11 + 8 + 3 unequal charges on the sphere S² with the Riesz repulsion 1/r²

22 classical particles lie on the unit sphere in ℝ³: 11 of kind A with charge q = 1, 8 of kind B with charge q = 2 and 3 of kind C with charge q = 3. A pair at chord distance r has the energy qq′ times 1/r². Enclose the lowest total energy E₀.

Bounds are rounded outwards (lower ones down, upper ones up). Unless stated otherwise, gaps come from the printed bounds.

With t = x·y = 1 − r²/2, two unit charges have f(t) = 1/(2 − 2t). The zonal polynomials of S² are P₁ = t, P₂ = (3t² − 1)/2, P₃ = (5t³ − 3t)/2, P₄ = (35t⁴ − 30t² + 3)/8, … By the addition theorem, Σ_ij z_i z_j P_k(t_ij) ≥ 0 for any weights z.

First take z = q. Then any h = Σ c_k P_k ≤ f with c₁, c₂, … ≥ 0 gives E₀ ≥ [1296c₀ − 70h(1)]/2, as Σq = 36 and Σq² = 70. That is the Delsarte–Yudin problem for M = 648/35 ≈ 18.514 equal particles. If their low multipoles vanished, a particle's partners would have Σ t^j = M⟨t^j⟩ − 1, with the uniform average ⟨t^j⟩, that is −1, 5.1714, −1, 2.7029, −1, 1.6449, … The best h of degree m touches f at the nodes t of their Gauss or Radau rule, with weights w, and proves 35 Σ w f. The table uses the unrounded t and w.
m | t (w) | f(t) | lower bound
1 | −0.057 (17.51) | 0.4730 | 289
2 | −1 (4.33), 0.253 (13.18) | 0.2500, 0.6690 | 346.5
3 | −0.609 (8.57), 0.472 (8.95) | 0.3107, 0.9463 | 389.5
4 | −1 (1.86), −0.355 (8.66), 0.563 (6.99) | 0.2500, 0.3690, 1.145 | 408.2
5 | −0.806 (4.44), −0.127 (7.39), 0.617 (5.69) | 0.2768, 0.4438, 1.307 | 418.0
6 | −1 (0.83), −0.683 (4.73), −0.045 (6.62), 0.631 (5.33) | 0.2500, 0.2971, 0.4783, 1.354 | 419.9

A single h touches f at the same t for all pairs, whatever their charges. Instead give pairs of the kinds a and b their own h_ab = c_ab + Σ G_k[a, b] P_k ≤ f. If the matrices G_k are positive semidefinite, each multipole term T_k = ½ Σ_ij q_i q_j G_k[a_i, a_j] P_k(t_ij) is nonnegative, and E is a constant plus Σ_pairs qq′(f − h_ab) + Σ T_k. A certificate of degree 3, checked in interval arithmetic, is
h_AA = 0.7494 + 1.029 P₁ + 0.725 P₂ + 0.42 P₃
h_AB = 0.7443 + 0.962 P₁ + 0.646 P₂ + 0.332 P₃
h_AC = 0.7354 + 0.906 P₁ + 0.579 P₂ + 0.27 P₃
h_BB = 0.7342 + 0.9 P₁ + 0.576 P₂ + 0.264 P₃
h_BC = 0.7227 + 0.847 P₁ + 0.516 P₂ + 0.214 P₃
h_CC = 0.7093 + 0.798 P₁ + 0.464 P₂ + 0.174 P₃
The G_k pass an exact positivity test, with determinants 2.0×10⁻⁷, 4.5×10⁻⁷, 1.4×10⁻⁷. The constant is qq′c_ab for each pair, less ½q² Σ_k G_k[a, a] for each particle:
E₀ ≥ 55 × 0.7494 + 176 × 0.7443 + 99 × 0.7354 + 112 × 0.7342 + 144 × 0.7227 + 27 × 0.7093 − 5.5 × 2.174 − 16 × 1.74 − 13.5 × 1.436 = 391.2857.

Semidefinite programs give the best certificates. The middle columns are the dual optimum's nearest shell with at least 0.05 partners, as t (partners), and are uncertified.
degree | A around A | A around B | A around C | B around B | B around C | C around C | lower bound | seconds
1 | −0.003 (10) | −0.032 (11) | −0.06 (11) | −0.061 (7) | −0.091 (8) | −0.121 (2) | 290 | 0.1
2 | 0.327 (7.28) | 0.287 (8.91) | 0.248 (7.39) | 0.246 (5.02) | 0.204 (5.87) | 0.16 (2) | 347.3 | 0.1
3 | 0.563 (5.73) | 0.514 (4.86) | 0.465 (6.03) | 0.461 (4.24) | 0.407 (3.72) | 0.35 (1.22) | 391.4 | 0.2
5 | 0.739 (3.47) | 0.676 (2.89) | 0.609 (3.64) | 0.602 (2.6) | 0.525 (3.06) | 0.436 (0.68) | 423.72 | 0.4
8 | 0.78 (1.28) | 0.707 (3.17) | 0.654 (4.83) | 0.612 (2.23) | 0.54 (2) | −0.096 (1.77) | 429.02 | 0.6
13 | 0.775 (1.16) | 0.708 (3.05) | 0.654 (5.33) | 0.626 (2.31) | 0.558 (1.32) | −0.028 (1.3) | 429.386 | 1.1
22 | 0.774 (1.14) | 0.708 (3.1) | 0.654 (5.29) | 0.627 (2.25) | 0.558 (1.37) | −0.036 (1.33) | 429.391 | 2.5

The best of 800 numerical descents (point group C1) has its nearest pairs in these ranges (up to four in a row).
pairs | t (partners) | energy of all such pairs
A around A | 0.8 to 0.76 (1.82), 0.3 to 0.12 (2.18), 0.05 to −0.03 (1.45), −0.16 (0.18) | 42.5478
A around B | 0.73 to 0.66 (3.38), 0.27 to 0.08 (2.5), −0.01 to −0.04 (0.25), −0.1 to −0.25 (1.13) | 144.1054
A around C | 0.68 to 0.62 (2.67), 0.18 to 0.1 (3), −0.03 (0.33), −0.13 to −0.15 (0.67) | 67.5304
B around B | 0.66 to 0.59 (1.5), 0.18 to −0.04 (2.25), −0.31 to −0.32 (0.5), −0.47 (0.5) | 67.5932
B around C | 0.59 to 0.57 (2.33), 0.5 (0.33), 0.01 to −0.06 (1.67), −0.12 to −0.18 (1) | 94.1054
C around C | 0.5 (0.67), −0.6 (0.67), −0.89 (0.67) | 14.1629
So 429.391 ≤ E₀ ≤ 430.046. Relative to the upper bound, the gap is 2.4% with a single h of degree 6, and with matrices 33% at degree 1, 19% at 2, 9.0% at 3, 1.5% at 5, 0.24% at 8, 0.15% at 13 and 0.15% at 22.

From unrounded values, the last gap comes from T₂ (16%), f − h on AB pairs (13%), T₃ (9%), T₁ (8%) and other terms, each no larger (54% in all). In the degree-22 certificate, the top eigenvectors of G₁, G₂, …, times the charges, weight a C 2.42, 2.11, 1.75, 1.33, 0.87, 0.33, −0.33, −1.22 times as much as an A, against the charge ratio 3.